Inner projections for two electrons on a sphere around a magnetic monopole

Two electrons on a sphere that is pierced evenly by one flux quantum have H = ½(π₁² + π₂²) + V, with V = 10/r along the chord r, for unit radius. For a radius of 10 bohr the energy is E/100 hartree. The π are kinetic momenta, every Landau level is kept, and there is no Zeeman term. E is the third level with total angular momentum 0, whose states are spatially antisymmetric.

Bounds are rounded outwards (lower ones down, upper ones up). Gaps come from the printed numbers.

Write the state as f(r) times the free state in the lowest Landau level. On f, H = 1/2 + K + V, and means ⟨…⟩ have the weight r³ on [0, 2]. Here Krᵏ = ¼k(k + 4) rᵏ − k(k + 2) rᵏ⁻², so Kr = −3/r + (5/4)r, Kr² = −8 + 3r², Kr³ = −15r + (21/4)r³ and Kr⁴ = −24r² + 8r⁴. Its levels are 0, 3, 8, 15, 24, 35, … ⟨Krᵏ⟩ = 0 and ⟨r⟩ = 8/5 give ⟨r⁻¹⟩ = 2/3, ⟨r²⟩ = 8/3, ⟨r³⟩ = 32/7, ⟨r⁴⟩ = 8, ⟨r⁵⟩ = 128/9, ⟨r⁶⟩ = 128/5, ⟨r⁷⟩ = 512/11, ⟨r⁸⟩ = 256/3 and ⟨r⁹⟩ = 2048/13.

Schwarz's inequality gives V ≥ |g⟩⟨g|/⟨g²/V⟩ for any g. Choosing g = (K − ε)f makes this weaker repulsion solvable: it lifts as many of K's levels above ε as the quadratic form G = ⟨fg⟩ + ⟨g²/V⟩ has negative directions. Try f = 1 − r² + (5/24)r⁴, with Kf = 8 − 8r² + (5/3)r⁴ and 1/V = r/10:
⟨f²⟩ = ⟨1 − 2r² + (17/12)r⁴ − (5/12)r⁶ + (25/576)r⁸⟩ = 1 − 16/3 + 34/3 − 32/3 + 100/27 = 1/27
⟨rf²⟩ = ⟨r − 2r³ + (17/12)r⁵ − (5/12)r⁷ + (25/576)r⁹⟩ = 8/5 − 64/7 + 544/27 − 640/33 + 800/117 = 6616/135135.
So G = (3308/675675)(ε − 8)² − (1/27)(ε − 8), negative from 8.000 to 15.565. K's next level is 15, so this proves only E − 1/2 ≥ 15.

At ε = 16.99, two of four levels must be lifted:
f = 1 + 4.9401r − 13.283r² + 9.5599r³ − 2.1466r⁴
g = −14.8203/r + 89.274 − 221.155674r + 237.34757r² − 112.233226r³ + 19.297934r⁴
⟨fg⟩ ≈ −0.1358
⟨g²/V⟩ ≈ 0.09520;
f = 0.014511 − 0.31234r + r² − 0.88817r³ + 0.23516r⁴
g ≈ 0.93702/r − 8.24654 + 18.2388r − 19.6338r² + 10.4271r³ − 2.11409r⁴ (used unrounded)
⟨fg⟩ ≈ −0.00423649
⟨g²/V⟩ ≈ 0.00423539.
G ≈ [[−0.04060, 1.61×10⁻⁷], [1.61×10⁻⁷, −0.00000110]] is negative definite, so E − 1/2 ≥ 16.99. Bazley's projection on 3, 4, 8, 16 and 32 of K's eigenfunctions gives 15.000, 17.0881, 17.0957, 17.09763 and 17.097880.

Building f from the first n of 1, r, r², …, with Rayleigh–Ritz in the same, encloses E − 1/2. Gaps are relative to V's shift of this level, about 9.10.
n | lower | upper | gap | time
6 | 17.0966 | 17.0985 | 0.021% | 20 ms
8 | 17.0979149900 | 17.0979149911 | 1.2×10⁻⁸% | 30 ms
So 17.5979149900 ≤ E ≤ 17.5979149911.